Handy–Bessis bounds for the asymmetric double well x⁶ + x⁵ − x⁴

A particle on the whole line has H = ½p² + V, with V = x⁶ + x⁵ − x⁴ and ħ = m = 1. V has a local minimum of −1.76 at x ≈ −1.33; a local minimum of −0.0156 at x ≈ 0.500; a local maximum of 0 at x = 0. Bound the lowest level, E₀.

Bounds, including derived ones, are rounded outwards (lower ones down, upper ones up). Widths come from the printed numbers.

The lowest state has no node, so μₜ = ∫xᵗψ dx are the moments of a positive measure. For a test function h, (H − E)h = R with
  R = −0.5h″ + (x⁶ + x⁵ − x⁴ − E)h.
At E = E₀, ∫Rψ dx = 0. Taking h = xᵗ gives
  μₜ₊₆ + μₜ₊₅ − μₜ₊₄ − Eμₜ − 0.5t(t − 1)μₜ₋₂ = 0
With μ₀ = 1, in terms of E, μ₁, μ₂, μ₃, μ₄ and μ₅,
  μ₆ = E + μ₄ − μ₅
  μ₇ = −E + Eμ₁ − μ₄ + 2μ₅
  μ₈ = 1 + 2E − Eμ₁ + Eμ₂ + 2μ₄ − 3μ₅
  μ₉ = −1 − 3E + 3μ₁ + 2Eμ₁ − Eμ₂ + Eμ₃ − 3μ₄ + 5μ₅

Their Hankel matrix must be positive. For instance,
  μ₄μ₆ − μ₅² = Eμ₄ + μ₄² − μ₄μ₅ − μ₅² ≥ 0
  μ₆μ₈ − μ₇² = E + E² + E²μ₁ + E²μ₂ + μ₄ + 2Eμ₄ − μ₅ − Eμ₅ − E²μ₁² + Eμ₁μ₄ − 3Eμ₁μ₅ + Eμ₂μ₄ − Eμ₂μ₅ + μ₄² − μ₄μ₅ − μ₅² ≥ 0
Where that fails, some h has R > 0, which the integral above forbids at E₀. At E = −0.6,
  h = x⁶ + x⁵ − 5x⁴ + 7x² − 5x + 14
  h″ = 30x⁴ + 20x³ − 60x² + 14
  R = x¹² + 2x¹¹ − 5x¹⁰ − 6x⁹ + 12x⁸ + 2x⁷ + 2.6x⁶ + 19.6x⁵ − 32x⁴ − 10x³ + 34.2x² − 3x + 1.4
R is positive, with minimum 0.92 at x ≈ −1.31. As h > 0 too, the local energy E + R/h exceeds E, and E₀ > −0.6 (Barta).
At E = 0.8,
  h = x⁶ + 2x⁵ − 20x⁴ − 30x³ + 140x² + 100x − 200
  h″ = 30x⁴ + 40x³ − 240x² − 180x + 280
  R = x¹² + 3x¹¹ − 19x¹⁰ − 52x⁹ + 130x⁸ + 270x⁷ − 240.8x⁶ − 301.6x⁵ + 201x⁴ + 4x³ + 8x² + 10x + 20
R is positive, with minimum 17 at x ≈ −1.64. Here h changes sign at x ≈ −1.66 and 1.03. Kept only where h < 0, so that hR < 0, the test function is a trial state of energy below E, so E₀ < 0.8.
The table has the best bounds found as more moments are used, each with an exactly checked h. Diagonalization guides the search for E. The interval's width is relative to the first excitation energy, E₁ − E₀ ≈ 1.31.

moments up to | matrix size | E₀ | width | seconds
x⁶ | 4 | ≥ −1.77 | — | 0.02
x⁸ | 5 | ≥ −1.77 | — | 0.02
x¹⁰ | 6 | ≥ −1.28 | — | 0.02
x¹² | 7 | [−0.44, 0.58] | 0.78 | 0.03
x¹⁴ | 8 | [−0.33, 0.35] | 0.52 | 0.03
x¹⁶ | 9 | [−0.26, 0.13] | 0.30 | 0.04
x²⁰ | 11 | [−0.030, 0.051] | 0.062 | 0.06
x²⁴ | 13 | [−0.006, 0.011] | 0.013 | 0.09
x²⁸ | 15 | [−0.0008, 0.0024] | 0.0024 | 0.1
x³² | 17 | [0.00134, 0.00189] | 4.2×10⁻⁴ | 0.2
x⁴⁰ | 21 | [0.001489, 0.001505] | 1.2×10⁻⁵ | 0.3

Any positive factor may multiply both the measure and the test function, which changes the recursion. With moments up to x²⁰, and factors scaled to the diagonalized state's size:

factor | E₀ | width
exp(−0.1x²) | [−0.022, 0.06] | 0.063
exp(−0.3x²) | [−0.019, 0.047] | 0.050
exp(−0.8x²) | [−0.035, 0.015] | 0.038
exp(−0.04x⁴) | [−0.009, 0.028] | 0.028
exp(−0.1x⁴) | [−0.005, 0.007] | 0.0092
exp(−0.3x⁴) | [0.0005, 0.00188] | 0.0011

With the factor exp(−0.3x⁴),
  R = −0.5h″ + 1.2x³h′ + (0.28x⁶ + x⁵ − x⁴ + 1.8x² − E)h
  0.28μₜ₊₆ + μₜ₊₅ − μₜ₊₄ + 0.6(2t + 3)μₜ₊₂ − Eμₜ − 0.5t(t − 1)μₜ₋₂ = 0
At E = 0.2,
  h = x⁶ + 3x⁵ − 7x⁴ + 3x² + 17x − 23
  h′ = 6x⁵ + 15x⁴ − 28x³ + 6x + 17
  h″ = 30x⁴ + 60x³ − 84x² + 6
  R = 0.28x¹² + 1.84x¹¹ + 0.04x¹⁰ − 10x⁹ + 16.84x⁸ + 31.16x⁷ − 38.84x⁶ − 40.6x⁵ + 22x⁴ + 21x³ − 3.4x + 1.6
R is positive, with minimum 0.74 at x ≈ −1.13. Here h changes sign at x ≈ −4.56 and 1.29, so E₀ < 0.2.

moments up to | E₀ with this factor | width | seconds
x⁶ | ≥ −139.90 | — | 0.02
x⁸ | [−59.98, 0.71] | 46 | 0.03
x¹⁰ | [−20.27, 0.71] | 16 | 0.04
x¹² | [−6.00, 0.14] | 4.7 | 0.04
x¹⁴ | [−1.19, 0.09] | 0.98 | 0.04
x¹⁶ | [−0.038, 0.009] | 0.036 | 0.05
x²⁰ | [0.0005, 0.00188] | 0.0011 | 0.07
x²⁴ | [0.00138, 0.001538] | 1.2×10⁻⁴ | 0.1
x²⁸ | [0.001488, 0.0015028] | 1.1×10⁻⁵ | 0.1
x³² | [0.0014978, 0.00149925] | 1.1×10⁻⁶ | 0.2
x⁴⁰ | [0.00149887, 0.00149889] | 1.5×10⁻⁸ | 0.4

Perturbation theory about the oscillator 1.28x², whose lowest state is exp(−0.8x²), multiplies that state by 1 + h₁ + h₂ + …, with
  h₁ = (−30000x + 14451x² − 16000x³ − 5400x⁴ − 7680x⁵ − 6400x⁶)/61440
Its partial sums, of the terms as rounded, compare with the best bounds on E₀ as follows.

order | energy term | sum | (sum − nearer bound)/(E₁ − E₀)
0 and 1 | 11567/20480 ≈ 0.565 | 0.565 | 0.43
2 | ≈ −1.486 | −0.921 | −0.70
3 | ≈ 22.884 | 21.963 | 17

Let E* be the lowest level for V = x⁶ + 0.5x⁵ − x⁴. With test functions exp(−0.3x⁴) h,
  R = −0.5h″ + 1.2x³h′ + (0.28x⁶ + 0.5x⁵ − x⁴ + 1.8x² − E)h
  0.28μₜ₊₆ + 0.5μₜ₊₅ − μₜ₊₄ + 0.6(2t + 3)μₜ₊₂ − Eμₜ − 0.5t(t − 1)μₜ₋₂ = 0
  μ₆ = (50E − 90μ₂ + 50μ₄ − 25μ₅)/14
  μ₇ = (−1250E + 700Eμ₁ + 2250μ₂ − 2100μ₃ − 1250μ₄ + 1325μ₅)/196
  μ₈ = (9800 + 66250E − 17500Eμ₁ − 119250μ₂ + 9800Eμ₂ + 52500μ₃ + 25090μ₄ − 50625μ₅)/2744
At E = 0.2,
  h = x⁴ − 2x² − 2x + 9
  h′ = 4x³ − 4x − 2
  h″ = 12x² − 4
  R = 0.28x¹⁰ + 0.5x⁹ − 1.56x⁸ − 1.56x⁷ + 10.12x⁶ + 6.5x⁵ − 17.6x⁴ − 6x³ + 10.6x² + 0.4x + 0.2
R is positive, with minimum 0.20 at x ≈ −0.0186. Also h > 0, so E* > 0.2.
At E = 0.47,
  h = x⁶ + 0.5x⁵ − 5x⁴ + 9x² + 7x − 25
  h′ = 6x⁵ + 2.5x⁴ − 20x³ + 18x + 7
  h″ = 30x⁴ + 10x³ − 60x² + 18
  R = 0.28x¹² + 0.64x¹¹ − 2.15x¹⁰ − 3x⁹ + 16.52x⁸ + 10.36x⁷ − 45.97x⁶ − 19.735x⁵ + 50.15x⁴ + 16x³ − 19.23x² − 3.29x + 2.75
R is positive, with minimum 0.19 at x ≈ −0.648. Here h changes sign at x ≈ −2.43 and 1.64, so E* < 0.47.
Moments up to x⁴⁰ put E* in [0.39792440, 0.39792442], and E* − E₀ in [0.39642551, 0.39642555].